The vorticity at which a superconducting disc nucleates in a uniform field

The linearized Ginzburg–Landau operator H = (−i∇ − A)² − 16r² acts on the continuum disc r < 1, with ∂ψ/∂r = −2ψ at r = 1. The field is B = 4, so A_φ = 2r. Which angular factor e^(imφ) has the lowest level E, and what is E?

Bounds are rounded outwards (lower ones down, upper ones up). Gaps come from the printed numbers.

The enclosed flux is Φ = 2r² quanta, and sector m has the potential (m − Φ)²/r² − 16r². Since 0 ≤ Φ ≤ 2, any m < 0 or m > 2 has a higher potential everywhere than the nearer of those two, and can't be lowest. Put x = r² and write the radial function as r^|m| f(x). For f > 0 obeying the boundary conditions, a sector's lowest level lies within the range of Hf/f (Barta). When its numerator and denominator are expanded in x^j(1 − x)^(n − j), with n the larger degree, Hf/f is a weighted mean of the ratios of their coefficients. Numerical solutions suggest separating the sectors at −2.8.

m = 1: Hf = −4x f″ − 8f′ − (4 + 12x)f, with f′(1) = −(3/2)f(1).
  f = 24 − 2x − 13x² + 2x³ + x⁴, f′ = −2 − 26x + 6x² + 4x³,
  Hf/f = (−80 + 32x − 20x² + 68x³ − 28x⁴ − 12x⁵)/(24 − 2x − 13x² + 2x³ + x⁴).
The ratios are −80/24 ≈ −3.33, −368/118 ≈ −3.12, −692/219 ≈ −3.16, −600/191 ≈ −3.14, −224/78 ≈ −2.87, −40/12 ≈ −3.33, all below −2.8.

m = 0: Hf = −4x f″ − 4f′ − 12x f, with f′(1) = −f(1).
  f = 17 + 11x − 10x² − 6x³ + 3x⁴, f′ = 11 − 20x − 18x² + 12x³,
  Hf/f = (−44 − 44x + 84x² − 72x³ + 72x⁴ − 36x⁵)/(17 + 11x − 10x² − 6x³ + 3x⁴).
The ratios are −44/17 ≈ −2.59, −264/96 ≈ −2.75, −532/204 ≈ −2.61, −524/200 ≈ −2.62, −216/90 ≈ −2.40, −40/15 ≈ −2.67, all above −2.8.

m = 2: Hf = −4x f″ − 12f′ − (8 + 12x)f, with f′(1) = −2f(1).
  f = 7 − 6x + x², f′ = −6 + 2x,
  Hf/f = (16 − 68x + 64x² − 12x³)/(7 − 6x + x²).
The ratios are 16/7 ≈ 2.29, −20/15 ≈ −1.33, −24/10 ≈ −2.40, 0/2 ≈ 0.00, all above −2.8.

So the ground state has m = 1. Polynomials fitted to flatten Hf/f about the numerical energies, checked exactly, for it and for m = 0, which lies about 0.529 higher:
degree | E ≥ | E ≤ | m = 0 level ≥ | ≤ | E's gap/splitting | seconds
3 | −3.26 | −3.01 | −2.90 | −2.33 | 0.47 | 0.01
4 | −3.158 | −3.111 | −2.616 | −2.598 | 0.089 | 0.02
6 | −3.13534 | −3.13504 | −2.606647 | −2.606573 | 5.7e-4 | 0.02
8 | −3.13519506 | −3.13519407 | −2.60661084 | −2.60661070 | 1.9e-6 | 0.03

The candidate sectors' lowest levels are about −2.6066 (m = 0), −3.1352 (m = 1) and −0.776 (m = 2).

The lowest sector as B is scaled:
factor | m | lower | upper
0.3 | 0 | −4.4130 | −4.4129
0.55 | 0 | −3.9820 | −3.9819
0.85 | 1 | −3.1776 | −3.1775
1 | 1 | −3.1352 | −3.1351
1.1 | 1 | −3.0524 | −3.0523